Lowest level of a hexomino with attractive walls

· · A B C
D E F · ·

In the union of these 6 unit squares, a particle has the energy ∫|∇ψ|² + ∮αψ², so that ∂ψ/∂n + αψ = 0 on the boundary. Here α = −2 on every wall. Bound the lowest eigenvalue λ, in the continuum. Also bound s = ∫ψ² over the walls with α = −2, for the normalized ground state.

Bounds are rounded outwards (lower ones down, upper ones up). Gaps and the bounds on s come from the printed numbers.

A constant ψ gives λ ≤ (−2×14)/6 = −14/3. Along a straight run of squares, the energy per unit probability is at least the lowest level of an interval with the same length and end coefficients.

direction | runs | length | α at the ends | level ≥
along x | ABC, DEF | 3 | −2, −2 | −4.0388
along y | AF | 2 | −2, −2 | −4.2657
along y | B, C, D, E | 1 | −2, −2 | −5.7570

No square's two runs are cheaper than B's, so slicing gives λ ≥ −9.7958.

From above, try a piecewise bilinear ψ with these corner values:

 ·  ·  0  0  2 17
17  2  0  0  2 17
17  2  0  0  ·  ·

Summed over A to F, ∫|∇ψ|² = (0 + 24 + 1350 + 1350 + 24 + 0)/6 = 458 and ∫ψ² = (0 + 48 + 3924 + 3924 + 48 + 0)/36 = 662/3. The integral of ψ² is 3058/3 where α = −2. So λ ≤ −2371/331 ≤ −7.163.

Hersch's method gives each shared edge its own number p, and adds p∫ψ² over that edge to the energy on one side and −p∫ψ² on the other, which changes nothing in total. Each square then separates into intervals with these Robin coefficients at their ends (α at walls), and λ is at least the lowest square's level. The table gives each interval's two coefficients and its ground state, with rounded constants and coordinates measured within the square, and adds up the exact levels, each rounded down.

square | x ends: ground state | y ends: ground state | level ≥
A | (−2, −1.854): cosh(2.34(1−x) − 1.1) | (0, −2): cosh(2.07y) | −5.4914 − 4.2657 = −9.7571
B | (1.854, −1.997): cosh(2.00x + 1.6) | (−2, −2): cosh(2.40y − 1.2) | −3.9991 − 5.7570 = −9.7561
C | (1.997, −2): cosh(2.00x + 3.6) | (−2, −2): cosh(2.40y − 1.2) | −4.0003 − 5.7570 = −9.7573
D | (−2, 1.997): cosh(2.00(1−x) + 3.6) | (−2, −2): cosh(2.40y − 1.2) | −4.0003 − 5.7570 = −9.7573
E | (−1.997, 1.854): cosh(2.00(1−x) + 1.6) | (−2, −2): cosh(2.40y − 1.2) | −3.9991 − 5.7570 = −9.7561
F | (−1.854, −2): cosh(2.34x − 1.1) | (−2, 0): cosh(2.07(1−y)) | −5.4914 − 4.2657 = −9.7571

Hence λ ≥ −9.7573, set by C and D. Subdividing tightens this. Each row below uses the optimal p on its grid for the lower bound, and Rayleigh–Ritz with piecewise biquadratic functions for the upper one. Graded parts grow as 1:3:5:… from both ends.

parts per side | numbers p | functions | lower | upper | gap/(−upper) | time
1 | 5 | 39 | −9.7572 | −9.6874 | 0.72% | 6 ms
2 equal | 34 | 125 | −9.7569 | −9.7470 | 0.10% | 10 ms
4 graded | 164 | 441 | −9.7568 | −9.7551 | 0.017% | 20 ms
8 graded | 712 | 1649 | −9.75671 | −9.75658 | 0.0013% | 50 ms
16 graded | 2960 | 6369 | −9.756699 | −9.756688 | 0.00011% | 0.2 s

If α = −2 is changed to β, the old ground state shows that the new level is at most −9.756688 + (β + 2)s.

β | lower | upper | hence
−3 | −19.522 | −19.520 | s ≤ 9.77
−2.2 | −11.426 | −11.425 | s ≤ 8.35
−1.8 | −8.2241 | −8.2239 | s ≥ 7.66
−1 | −3.3949 | −3.3947 | s ≥ 6.36

The best biquadratic trial state has s = 8.00, with 25.0% along the left of D, 25.0% along the right of C, 12.5% along the bottom of DEF, 12.5% along the top of ABC and 25.0% along the other four.